Entropy of a five-colour vertex model on the square lattice

Each edge of the infinite square lattice has one of the colours a, b, c, d, e. Counting the distinct colours on its four edges, a vertex has Boltzmann weight 1 with one colour or three colours; and is otherwise forbidden. Bound κ = lim Z^(1/N), where Z sums these weights on a rectangle of N vertices, with the outgoing edges free. The entropy per vertex is ln κ.

Bounds are rounded outwards (lower ones down, upper ones up). Gaps and percentages come from the printed numbers.

Let λₙ and μₙ be the growth factors of Z per row on an open strip and on a cylinder, with rows of n vertices. Building Z column by column instead uses a matrix S that is symmetric, because the weights are mirror symmetric. Rayleigh's principle for S, with half of a strip as trial vector, gives κ^(n−m) ≥ λₙ/λₘ for even m < n, and tr Sⁿ gives κⁿ ≤ μₙ for even n (Calkin–Wilf).

Each growth factor is the top eigenvalue of a transfer matrix T, in which a row stands for the n edges that lead to the next. Rows equivalent under spatial symmetry or any permutation of the states form one class. Entry (i, j) sums the weights of all rows of class j that can follow one of class i. Rows that are forbidden, or that nothing can follow, are left out.

With no vertices a row is one free edge, so λ₀ = 5.
Strip of 1, on a alone: λ₁ = 73.
Strip of 2, on aa, ab: T = [217 852; 213 852], so λ₂ = (1069 + √1129129)/2 ≈ 1065.8.
Cylinder of 2, joined both ways round, on aa, ab: T = [73 144; 36 177], so μ₂ = 125 + 4√493 ≈ 213.81.
Strip of 3, on aaa, aab, aba, abc: T = [649 5064 2484 7452; 633 5016 2484 7464; 621 4968 2496 7452; 621 4976 2484 7456] maps (2, 2, 2, 2) to (31298, 31194, 31074, 31074), so 31074/2 ≤ λ₃ ≤ 31298/2. Numerically, λ₃ ≈ 15561.
Cylinder of 3, on aaa, aab, abc: T = [109 1548 1476; 129 1488 1500; 123 1500 1482] maps (2, 2, 2) to (6266, 6234, 6210), so 6210/2 ≤ μ₃ ≤ 6266/2. Numerically, μ₃ ≈ 3111.9.
Cylinder of 4, on aaaa, aaab, aabb, aabc, abab, abac, abcd: T = [481 5760 3288 17472 1488 8664 8784; 360 5976 2880 17604 1443 8676 8694; 411 5760 3156 17328 1422 8832 8748; 364 5868 2888 17544 1455 8664 8694; 372 5772 2844 17460 1461 8748 8640; 361 5784 2944 17328 1458 8724 8698; 366 5796 2916 17388 1440 8698 8693] maps (2, 2, 2, 2, 2, 2, 2) to (91874, 91266, 91314, 90954, 90594, 90594, 90594), so 90594/2 ≤ μ₄ ≤ 91874/2. Numerically, μ₄ ≈ 45438.

Each eigenvalue lies between a Rayleigh quotient and the largest ratio (Tv)ᵢ/vᵢ of a positive vector (Collatz–Wielandt), and what follows uses those enclosures unrounded, or the exact values. The table takes the best m, and gives the least gap so far in ln κ over the entropy, Δ ≈ 2.68 per vertex. The times at n = 3 and 5 include finding μₙ.
n | m | κ ≥ | κ ≤ | gap/Δ | time
1 | 0 | 14.6000 | – | – | <0.01 s
2 | 0 | 14.6000 | 14.6224 | 0.057% | <0.01 s
3 | 2 | 14.6000 | – | 0.057% | 0.01 s
4 | 2 | 14.6000330 | 14.6000416 | 2.2×10⁻⁵% | 0.05 s
5 | 4 | 14.6000330 | – | 2.2×10⁻⁵% | 0.3 s
6 | 4 | 14.6000330942 | 14.6000330986 | 1.1×10⁻⁸% | 2 s

Parity matters here: μ₃^(1/3) = 14.59963 is below κ.

Altogether 2.68102379543 ≤ ln κ ≤ 2.68102379574. Averaging each vertex weight independently, like Pauling, gives κ ≈ 25 × 365/625 = 14.600, whose logarithm lies 8.5×10⁻⁵% of Δ below the lower bound.